A band-filling lower bound for the infinite-U Hubbard model on the honeycomb lattice with second-neighbour bonds at n = 2/3

Spin-½ electrons move on an infinite two-dimensional lattice with sites A and B in each cell, and the operators c are projected so that no site is doubly occupied. Each cell's bonds, with the far end's cell offset in brackets, are of two types:
  α (first neighbours): A–B, B–A(1,0), B–A(0,1), with t = −1
  β (second neighbours): A–A(1,0), B–B(1,0), A–A(0,1), B–B(0,1), A–A(1,−1), B–B(1,−1), with t = −0.25
Each site has nine bonds.

  H = −Σ_bonds t T_ij,

with T_ij = Σ_σ (c†_iσ c_jσ + h.c.) and n_i = n_i↑ + n_i↓. There are n = 2/3 electrons per site, or 4/3 per cell, and e is the ground-state energy per site. How well does Pauli's principle for the projected operators bound e?

Bounds are rounded outwards (lower ones down, upper ones up), and a tiny safety margin can shift even round values. Gaps and percentages come from the printed numbers.

All sites are equivalent, so a ground state averaged over lattice symmetries and spin rotations has ⟨n_iσ⟩ = 1/3. The projected operators obey {c_iσ, c†_jσ} = δ_ij (1 − n_i,−σ), so a level ε of the hopping matrix holds at most 2/3 of an electron of each spin. For any μ,
  e ≥ (2/3)μ + 2 avg f(ε), with f = min(0, τ) and τ = (2/3)(ε − μ),
where avg is the mean over the levels.

At wave vector k the levels solve ε² − (cos k₁ + cos k₂ + cos(k₁ − k₂))ε − 2.625 − 1.75 cos k₁ − 1.75 cos k₂ + 0.125 cos 2k₁ + 0.25 cos(k₁ + k₂) − 1.75 cos(k₁ − k₂) + 0.125 cos 2k₂ + 0.25 cos(2k₁ − k₂) + 0.25 cos(k₁ − 2k₂) + 0.125 cos(2k₁ − 2k₂) = 0. Let w sum the products of t over the walks of j steps from A to each site. By j:
    1: −1 on B(−1,0), B(0,−1), B; −0.25 on A(−1,0), A(−1,1), A(0,−1), A(0,1), A(1,−1), A(1,0). Σw² = 3.375.
    2: 3.375 on A; 1.125 on 6 sites; 1 on 6 sites; 0.5 on 6 sites; 0.125 on 6 sites; 0.0625 on 6 sites. Σw² = 3405/128.
The moment M_j = avg ε^j is (−1)^j w at the start, and M_2j = Σw². These and longer walks give M_1 = 0, M_2 = 3.375, M_3 = 4.6875, M_4 = 3405/128, M_5 = 10245/128, M_6 ≈ 332.91, M_7 ≈ 1245.8 and M_8 ≈ 5018.5. Numbers marked ≈ are rounded from exact fractions, which the later steps use.

A site's |t| add up to 4.5, so x = ε/4.5 lies in [−1, 1], and any polynomial p(x) ≤ f there gives a bound. It suffices that p ≤ 0 and p ≤ τ, which exact root isolation confirms. The mean of x^j is M_j/4.5^j, shown rounded where it is long.
  μ = 0: τ = (2/3)ε, p = −1.834x² + 1.5x − 0.307, and 0 + 2(−0.307 − 1.834 × 1/6) gives e ≥ −1.2254.
  μ = −0.8: τ = (2/3)ε + 8/15, p = −1.507x⁴ + 2.856x³ − 1.75x² + 0.376x − 0.027, and −8/15 + 2(−0.027 − 1.75 × 1/6 + 2.856 × 25/486 − 1.507 × 0.064872) gives e ≥ −1.0724.
  μ = −1: τ = (2/3)ε + 2/3, p = −0.92x⁶ + 3.242x⁵ − 4.429x⁴ + 2.934x³ − 0.957x² + 0.138x − 0.009, and −2/3 + 2(−0.009 − 0.957 × 1/6 + 2.934 × 25/486 − 4.429 × 0.064872 + 3.242 × 0.043375 − 0.92 × 0.040092) gives e ≥ −1.0690.
For the last, with each entry rounded from its exact value:
ε | τ | f | p
−4.5 | −2.333 | −2.333 | −12.629
−3.375 | −1.583 | −1.583 | −4.223
−2.25 | −0.833 | −0.833 | −1.077
−1.125 | −0.083 | −0.083 | −0.170
0 | 0.667 | 0 | −0.009
1.125 | 1.417 | 0 | −0.003
2.25 | 2.167 | 0 | −0.002
3.375 | 2.917 | 0 | −0.002
4.5 | 3.667 | 0 | −0.001

Upper bounds come from trial states. Uncorrelated sites, filled at random, have energy 0. A Fermi sea with one fixed spin direction on each site (a net spin of 0.33 per site) gives e ≤ −0.7493. Separate strips holding 13/18 of the bonds, in matrix-product states of bond dimension 50, give e ≤ −0.6816. A gap is the distance from a lower bound to −0.7493, relative to the energy 0.7493 gained over the uncorrelated sites.

Higher degrees use longer walks:
highest degree allowed | μ | lower bound | gap | seconds
2 | 0 | −1.2254 | 64% | 0.1
4 | −0.8 | −1.0724 | 43% | <0.1
6 | −1 | −1.0690 | 43% | 0.1
8 | −0.73 | −1.0623 | 42% | 0.2
12 | −0.69 | −1.0537 | 41% | 0.2
16 | −0.79 | −1.0519 | 40% | 0.4
24 | −0.73 | −1.0508 | 40% | 0.4

Without the projection, the degree-24 bound on the free band is −1.1270, a gap of 50%. The table's last row closes 20% of that.

Anderson's bound instead spreads one cell of H − μN over equivalent terms of an operator h on the sites A01 B01 A02 B10 A11 B11, numbered from 1, and takes its lowest level over all particle numbers. Sites are named by position, so B10 is site B of cell (1,0). The best weights, at μ = 0.42, round to
  h = 2.31(T_12 + T_23 + T_45 + T_56)/4 + 0.69 T_25 + 1.5(T_15 + T_24 + T_26 + T_35)/4 − 0.34(n_1 + n_3 + n_4 + n_6)/4 − 0.5(n_2 + n_5)/2.
With 0, 1, 2, … electrons the lowest levels are about 0.00, −1.19, −2.22, −2.391, −2.392, −2.390, −0.84. The proved minimum gives e ≥ [−2.3920 + 0.42 × 4/3]/2 = −0.9160. A separate certificate, not shown, has less rounded coefficients, and its own minimum over all particle numbers gives −0.9156.
Below, n varies, and new upper bounds are from mean-field states.
n | no projection | degree 24 | cluster | upper bound
1/8 | −0.2238 | −0.2233 | −0.2188 | −0.2173
1/4 | −0.4389 | −0.4371 | −0.4376 | −0.4265
1/2 | −0.8585 | −0.8451 | −0.8661 | −0.7872
2/3 | −1.1270 | −1.0508 | −0.9156 | −0.7493
3/4 | −1.2531 | −0.9870 | −0.8581 | −0.6700
7/8 | −1.4295 | −0.7143 | −0.5626 | −0.4355
The cluster beats the degree-24 bound at n = 1/8, 2/3, 3/4 and 7/8.

Result: −0.9156 ≤ e ≤ −0.7493, a gap of 22%. The lower bound comes from the separate certificate for the cluster.